Anticommuting sets for the transverse-field Ising model on an infinite decorated chain of three sites per cell

Each site has a spin ½ with Pauli matrices X, Y, Z, and a string is a product of these. H is the sum of h over all shifts of the site numbers by multiples of 3. Enclose the ground-state energy per cell, e₀, for
  (a) h = −2Z₁Z₂ − Z₁Z₃ − 4Z₁Z₄ − 2Z₂Z₆ − 4Z₃Z₆ − X₁ − 2X₂ − 2X₃
  (b) h = −2Z₁Z₂ − 2Z₁Z₃ − 2Z₁Z₄ − 2Z₂Z₆ − 2Z₃Z₆ − X₁ − X₂ − X₃
  (c) h = Z₁Z₂ + Z₁Z₃ + Z₁Z₄ + Z₂Z₆ + 4Z₃Z₆ − 5X₁ − 3X₂ − 5X₃

Bounds are rounded outwards (lower ones down, upper ones up). Percentages come from the rounded numbers as printed.

(a) Giving each term its own lowest eigenvalue, e₀ ≥ −18. After averaging the state over shifts, a string and its shifts have the same mean. These terms anticommute:
  Z₁Z₂ with X₁, X₂
  Z₁Z₃ with X₁, X₃
  Z₁Z₄ with X₁, X₄
  Z₂Z₆ with X₂, X₆
  Z₃Z₆ with X₃, X₆
A sum Σ aP of mutually anticommuting strings squares to Σ a², so it is at least −√(Σ a²). Splitting the terms into such groups,
  −X₁ − 4Z₁Z₄ ≥ −√(1 + 16) = −√17
  −2X₂ − 2Z₁Z₂ ≥ −√(4 + 4) = −2√2
  −2X₃ − 4Z₃Z₆ ≥ −√(4 + 16) = −2√5
  −Z₁Z₃ − 2Z₂Z₆ ≥ −3 (term by term)
and e₀ ≥ −3 − 2√2 − 2√5 − √17 ≥ −14.4237.

Putting a = ⟨P⟩ gives Σ⟨P⟩² ≤ 1 on any such set. These inequalities can be added with weights, even where the sets overlap. The weighted sets
  2 × {Z₁Z₂, X₂}
  1 × {Z₁Z₃, X₃}
  4 × {Z₁Z₄, X₁}
  2 × {Z₂Z₆, X₂}
  4 × {Z₃Z₆, X₃}
add up to 2⟨Z₁Z₂⟩² + ⟨Z₁Z₃⟩² + 4⟨Z₁Z₄⟩² + 2⟨Z₂Z₆⟩² + 4⟨Z₃Z₆⟩² + 4⟨X₁⟩² + 4⟨X₂⟩² + 5⟨X₃⟩² ≤ 13. By Cauchy–Schwarz, with each squared coupling divided by its coefficient in that sum,
  ⟨h⟩² ≤ 13·(4/2 + 1 + 16/4 + 4/2 + 16/4 + 1/4 + 4/4 + 4/5) = 3913/20,
so e₀ ≥ −13.9875.

For an upper bound, take these blocks side by side (unnormalized, with Z = 1 on ↑), repeated every three sites:
  |↓⟩ on site 1, with ⟨X₁⟩ = 0, ⟨Z₁⟩ = −1
  |↑⟩ + 4|↓⟩ on site 2, with ⟨X₂⟩ = 8/17, ⟨Z₂⟩ = −15/17
  |↑⟩ + 7|↓⟩ on site 3, with ⟨X₃⟩ = 7/25, ⟨Z₃⟩ = −24/25
A term's mean is the product of its parts' means in the blocks. This gives ⟨h⟩ = −2·(−1)·(−15/17) − (−1)·(−24/25) − 4·(−1)·(−1) − 2·(−15/17)·(−24/25) − 4·(−24/25)·(−24/25) − 2·(8/17) − 2·(7/25) = −13.6064.

Hence −13.9875 ≤ e₀ ≤ −13.6064, a gap of 2.8% of the trial energy's depth below the spectrum's mean (at 0). A ring of 12 sites gives −13.706 (uncertified).

(b) Term by term, e₀ ≥ −13. Grouping the terms,
  −X₁ − 2Z₁Z₂ ≥ −√(1 + 4) = −√5
  −X₂ − 2Z₂Z₆ ≥ −√(1 + 4) = −√5
  −X₃ − 2Z₁Z₃ ≥ −√(1 + 4) = −√5
  −2Z₁Z₄ − 2Z₃Z₆ ≥ −4 (term by term)
and e₀ ≥ −4 − 3√5 ≥ −10.7083.

The weighted sets
  1 × {Z₁Z₂, X₁}
  2 × {Z₁Z₂, X₂}
  1 × {Z₁Z₃, X₁}
  2 × {Z₁Z₃, X₃}
  3 × {Z₁Z₄, X₁}
  3 × {Z₂Z₆, X₂}
  3 × {Z₃Z₆, X₃}
add up to 3⟨Z₁Z₂⟩² + 3⟨Z₁Z₃⟩² + 3⟨Z₁Z₄⟩² + 3⟨Z₂Z₆⟩² + 3⟨Z₃Z₆⟩² + 5⟨X₁⟩² + 5⟨X₂⟩² + 5⟨X₃⟩² ≤ 15. By Cauchy–Schwarz,
  ⟨h⟩² ≤ 15·(4/3 + 4/3 + 4/3 + 4/3 + 4/3 + 1/5 + 1/5 + 1/5) = 109,
so e₀ ≥ −√109 ≥ −10.4404.

For an upper bound, take the state, repeated every three sites:
  |↑↓↓⟩ + 7|↓↓↓⟩ on sites 2, 4 and 6, with ⟨X₂⟩ = 7/25, ⟨Z₂⟩ = −24/25, ⟨X₄⟩ = ⟨X₆⟩ = 0, ⟨Z₄⟩ = ⟨Z₆⟩ = −1, ⟨Z₂Z₆⟩ = 24/25, ⟨Z₄Z₆⟩ = 1
This gives ⟨h⟩ = −2·(−1)·(−24/25) − 2 − 2·(−1)·(−1) − 2·(24/25) − 2·(−1)·(−1) − 7/25 = −10.12.

Hence −10.4404 ≤ e₀ ≤ −10.12, a gap of 3.2% of the trial energy's depth below the spectrum's mean (at 0). A ring of 12 sites gives −10.250.

(c) Term by term, e₀ ≥ −21. Grouping the terms,
  −5X₁ + Z₁Z₂ ≥ −√(25 + 1) = −√26
  −3X₂ + Z₂Z₆ ≥ −√(9 + 1) = −√10
  −5X₃ + 4Z₃Z₆ ≥ −√(25 + 16) = −√41
  Z₁Z₃ + Z₁Z₄ ≥ −2 (term by term)
and e₀ ≥ −2 − √10 − √26 − √41 ≥ −16.6645.

The weighted sets
  1 × {Z₁Z₂, X₁}
  1 × {Z₁Z₂, X₂}
  2 × {Z₁Z₃, X₁}
  2 × {Z₁Z₄, X₁}
  2 × {Z₂Z₆, X₂}
  6 × {Z₃Z₆, X₃}
add up to 2⟨Z₁Z₂⟩² + 2⟨Z₁Z₃⟩² + 2⟨Z₁Z₄⟩² + 2⟨Z₂Z₆⟩² + 6⟨Z₃Z₆⟩² + 5⟨X₁⟩² + 3⟨X₂⟩² + 6⟨X₃⟩² ≤ 14. By Cauchy–Schwarz,
  ⟨h⟩² ≤ 14·(1/2 + 1/2 + 1/2 + 1/2 + 16/6 + 25/5 + 9/3 + 25/6) = 707/3,
so e₀ ≥ −15.3515.

For an upper bound, take the state, repeated every three sites:
  5|↑↑↑⟩ + 6|↑↑↓⟩ + 7|↑↓↑⟩ + 6|↑↓↓⟩ + 6|↓↑↑⟩ + 7|↓↑↓⟩ + 6|↓↓↑⟩ + 5|↓↓↓⟩ on sites 1, 2 and 6, with ⟨X₁⟩ = ⟨X₆⟩ = 72/73, ⟨Z₁⟩ = ⟨Z₆⟩ = 0, ⟨X₂⟩ = 71/73, ⟨Z₁Z₂⟩ = ⟨Z₂Z₆⟩ = −12/73
This gives ⟨h⟩ = −12/73 − 12/73 − 5·(72/73) − 3·(71/73) − 5·(72/73) = −957/73 ≤ −13.1095.

Hence −15.3515 ≤ e₀ ≤ −13.1095, a gap of 17% of the trial energy's depth below the spectrum's mean (at 0). A ring of 12 sites gives −14.274.